18 electrons with spin and two valleys in a two-dimensional parabolic dot

N = 18 electrons with spin and two valleys have H = Σ½(pᵢ² + rᵢ²) + ΣV(rᵢⱼ) on ℝ², in oscillator units, with V = 1/r for each of 153 pair distances r. E is the ground-state energy.

Bounds are rounded outwards (lower ones down, upper ones up), and the constants in the Onsager bound in the safe direction. Gaps come from the printed numbers.

Filling shells gives 4 × 1 + 8 × 2 + 6 × 3 = 38 for V = 0, of which 37 is internal. Keeping fractions x of the internal kinetic energy and y of the trap leaves 37√(xy).

Tangent: convexity in r² gives 1/r ≥ 3/(2 × 2.9) − r²/(2 × 2.9³). Over 153 pairs that uses 18 × 1/2.9³ = 0.73804 of the trap, so E ≥ 1 + 37√0.26196 + 229.5/2.9, at least 99.07.

Pairs: give them 0.6 of the kinetic energy and 0.9 of the trap, as 1.2p²/18 + 0.9r²/36 + 1/r each. Its levels are certified to be at least 0.6227 if even and 0.6323 if odd, and the Young diagram [4⁴,2] allows the most even pairs, (153 − 7)/2 = 73. So E ≥ 1 + 37√(0.4 × 0.1) + 73 × 0.6227 + 80 × 0.6323 ≥ 104.44. Giving them everything, as Hall and Post do, yields 104.51, which is better.

Onsager: centre a countercharge 18 on the centre of mass, ρ = 0, with surface density ∝ √(3.85² − ρ²). In the plane its potential is at least 13.5π(1 − ρ²/29.645)/3.85, and its self-energy is 97.2π/3.85. Spreading each electron on a sphere of radius 3.85/√54 costs at most √54/3.85. As field energy is positive, ΣV + 0.74320 × ½Σρᵢ² ≥ 1 × (118.972 − 34.357) up to rounding, so E ≥ 1 + 37√0.25680 + 84.615, at least 104.36.

From above, average the C(12, 6) determinants of least quanta at internal frequency Ω. By relative quanta q, with 1/r in units of √(πΩ/2):
q | pairs | ⟨1/r⟩ | product
0 | 3789/88 | 1 | 43.057
1 | 1395/22 | 1/2 | 31.705
2 | 1125/44 | 1/2 | 12.784
3 | 405/22 | 3/8 | 6.903
4 | 225/88 | 3/8 | 0.959
The sum is 95.408, so the energy is 1 + 18.5(Ω + 1/Ω) + 119.576√Ω, and Ω = 0.41 gives E ≤ 130.28.

Relative to the shift 130.28 − 38, the gaps are 34% for the tangent, 28% for pairs and 28% for Onsager, so 104.51 ≤ E ≤ 130.28.

For other N:
N | free | tangent point | tangent bound | radius | Onsager | Ω | upper
9 | 14 | 2.4 | 31.17 | 3.2 | 29.89 | 0.46 | 40.53
17 | 35 | 2.85 | 90.10 | 3.75 | 94.24 | 0.41 | 118.39
19 | 41 | 2.95 | 108.34 | 3.9 | 114.88 | 0.4 | 142.58
36 | 104 | 3.6 | 312.72 | 4.65 | 355.28 | 0.36 | 415.89